A vacancy with 15 nuclei, in a field

An electron spin 1/2 has H = 2000 Sᶻ + Σ A S·I (model values, MHz) with 3 × ¹⁴N (I = 1, A = 60), 3 × ¹⁴N (I = 1, A = 50), 3 × ¹¹B (I = 3/2, A = 24), 3 × ¹⁴N (I = 1, A = 10) and 3 × ¹¹B (I = 3/2, A = −15). Bound the lowest energy E at M = Sᶻ + Σ Iᶻ = −23/2, −1/2 and 25/2.

Bounds are rounded outwards (lower ones down, upper ones up), and the pieces' minima and the coefficients in Hψ/ψ are rounded down. Gains and percentages come from the printed bounds.

A star of bonds has no sign problem, so by Perron–Frobenius each group's total spin K is maximal in the lowest state, K = (3, 3, 9/2, 3, 9/2). Give each a piece A S·K + βSᶻ − μm, with m = Sᶻ + Kᶻ. These sum to H − μM if Σβ = 2000 + 4μ, and then E ≥ μM + the sum of their minima. Their lower Breit–Rabi levels are −A/4 − μm − ½√(A²(K+½)² + 2Aβm + β²), or AK/2 ± β/2 − μm in the stretched states m = ±(K+½). With μ = 0, β = (813, 678, 375, 134, 0) gives E ≥ −502.076 − 418.644 − 244.236 − 82.938 − 33.750 = −1281.644 at every M.

Barta's bound is E ≥ min Hψ/ψ for any ψ > 0, with the off-diagonal elements made negative. View a group as 2K qubits with n up, and take ψ = Π zⁿ. To the diagonal energy, flip-flops add −Σ|A|z(2K − n)/2 with the electron up, and −Σ|A|n/(2z) with it down.

M = −23/2. The basis state Sᶻ = −1/2, Kᶻ = (3, −2, −9/2, −3, −9/2) gives E ≤ −(2000 + 60×3 − 50×2 − 24×9/2 − 10×3 + 15×9/2)/2 = −1004.75. With μ = −27.5 the minima are:
  A = 60, β = 894.1, at m = 3/2: −15 + 41.25 − ½√(210² + 160938 + 894.1²) ≥ −474.862
  A = 50, β = 903.1, at m = −3/2: −12.5 − 41.25 − ½√(175² − 135465 + 903.1²) ≥ −475.280
  A = 24, β = 164.1, at m = −4: −6 − 110 − ½√(120² − 31507.2 + 164.1²) ≥ −165.553
  A = 10, β = 9.2, at m = −7/2 (stretched): 15 − 4.6 − 96.25 ≥ −85.850
  A = −15, β = −80.5, at m = −5 (stretched): −33.75 + 40.25 − 137.5 ≥ −131.000
So E ≥ −474.862 − 475.280 − 165.553 − 85.850 − 131.000 + 316.25 = −1016.295. With z = (7.2, 2.85, 0.551, 0.174, 0.182), Hψ/ψ is at least:
  electron up, Σn = 6: −1000.763 + 246n₁ + 96.25n₂ + 18.612n₃ + 5.87n₄ − 6.135n₅, least at (0, 0, 0, 0, 6): −1037.573
  electron down, Σn = 7: −799.75 − 34.167n₁ − 33.772n₂ − 33.779n₃ − 33.736n₄ − 33.709n₅, least at (6, 0, 1, 0, 0): −1038.531
So E ≥ −1038.531 by Barta. Diagonalizing 537 states certifies [−1013.252, −1013.251], with ⟨Kᶻ⟩ ≈ (2.06, −1.11, −4.46, −3.00, −4.50).

M = −1/2. The basis state Sᶻ = −1/2, Kᶻ = (3, 3, 3/2, −3, −9/2) gives E ≤ −(2000 + 60×3 + 50×3 + 24×3/2 − 10×3 + 15×9/2)/2 = −1201.75. With μ = −11.6 the minima are:
  A = 60, β = 712, at m = 5/2: −15 + 29 − ½√(210² + 213600 + 712²) ≥ −423.220
  A = 50, β = 587, at m = 5/2: −12.5 + 29 − ½√(175² + 146750 + 587²) ≥ −344.729
  A = 24, β = 666, at m = 1: −6 + 11.6 − ½√(120² + 31968 + 666²) ≥ −344.373
  A = 10, β = 41, at m = −5/2: −2.5 − 29 − ½√(35² − 2050 + 41²) ≥ −46.129
  A = −15, β = −52.4, at m = −5 (stretched): −33.75 + 26.2 − 58 ≥ −65.550
So E ≥ −423.220 − 344.729 − 344.373 − 46.129 − 65.550 + 5.8 = −1218.201. With z = (5.07, 5.07, 4.7, 1, 1), Hψ/ψ is at least:
  electron up, Σn = 17: −1478.45 + 182.1n₁ + 151.75n₂ + 68.4n₃ + 10n₄, least at (0, 0, 2, 6, 9): −1281.65
  electron down, Σn = 18: −799.75 − 35.918n₁ − 29.931n₂ − 14.554n₃ − 10n₄, least at (6, 6, 6, 0, 0): −1282.168
So E ≥ −1282.168 by Barta. Diagonalizing 4903 states certifies [−1207.509, −1207.508], with ⟨Kᶻ⟩ ≈ (2.98, 2.98, 1.53, −3.00, −4.50).

M = 25/2. The basis state Sᶻ = −1/2, Kᶻ = (3, 3, 9/2, 3, −1/2) gives E ≤ −(2000 + 60×3 + 50×3 + 24×9/2 + 10×3 + 15×1/2)/2 = −1237.75. With μ = 7 the minima are:
  A = 60, β = 664, at m = 5/2: −15 − 17.5 − ½√(210² + 199200 + 664²) ≥ −446.081
  A = 50, β = 557, at m = 5/2: −12.5 − 17.5 − ½√(175² + 139250 + 557²) ≥ −376.455
  A = 24, β = 305, at m = 4: −6 − 28 − ½√(120² + 58560 + 305²) ≥ −237.707
  A = 10, β = 109, at m = 5/2: −2.5 − 17.5 − ½√(35² + 5450 + 109²) ≥ −88.111
  A = −15, β = 393, at m = −1: 3.75 + 7 − ½√(75² + 11790 + 393²) ≥ −196.533
So E ≥ −446.081 − 376.455 − 237.707 − 88.111 − 196.533 + 87.5 = −1257.387. With z = (12.7, 15.44, 33.25, 81.2, 55.8), Hψ/ψ is at least:
  electron up, Σn = 30: −13595.75 + 411n₁ + 411n₂ + 411n₃ + 411n₄ + 411n₅, least at (6, 6, 9, 6, 3): −1265.75
  electron down, Σn = 31: −799.75 − 32.363n₁ − 26.62n₂ − 12.361n₃ − 5.062n₄ + 7.365n₅, least at (6, 6, 9, 6, 4): −1265.809
So E ≥ −1265.809 by Barta. Diagonalizing 336 states certifies [−1242.6993, −1242.6992], with ⟨Kᶻ⟩ ≈ (3.00, 3.00, 4.50, 3.00, −0.50).

Each bound's distance from the upper end of E's enclosure, relative to that end's gain below the basis state. The last two bounds optimize a log ψ that is quadratic in the n's:
M | gain | pieces | Barta | quadratic, lower | quadratic, upper
−23/2 | 8.501 | 36% | 297% | −1014.24 (12%) | −1013.221 (0.35%)
−1/2 | 5.758 | 186% | 1297% | −1210.69 (55%) | −1207.498 (0.17%)
25/2 | 4.9492 | 297% | 467% | −1244.23 (31%) | −1242.6989 (<0.01%)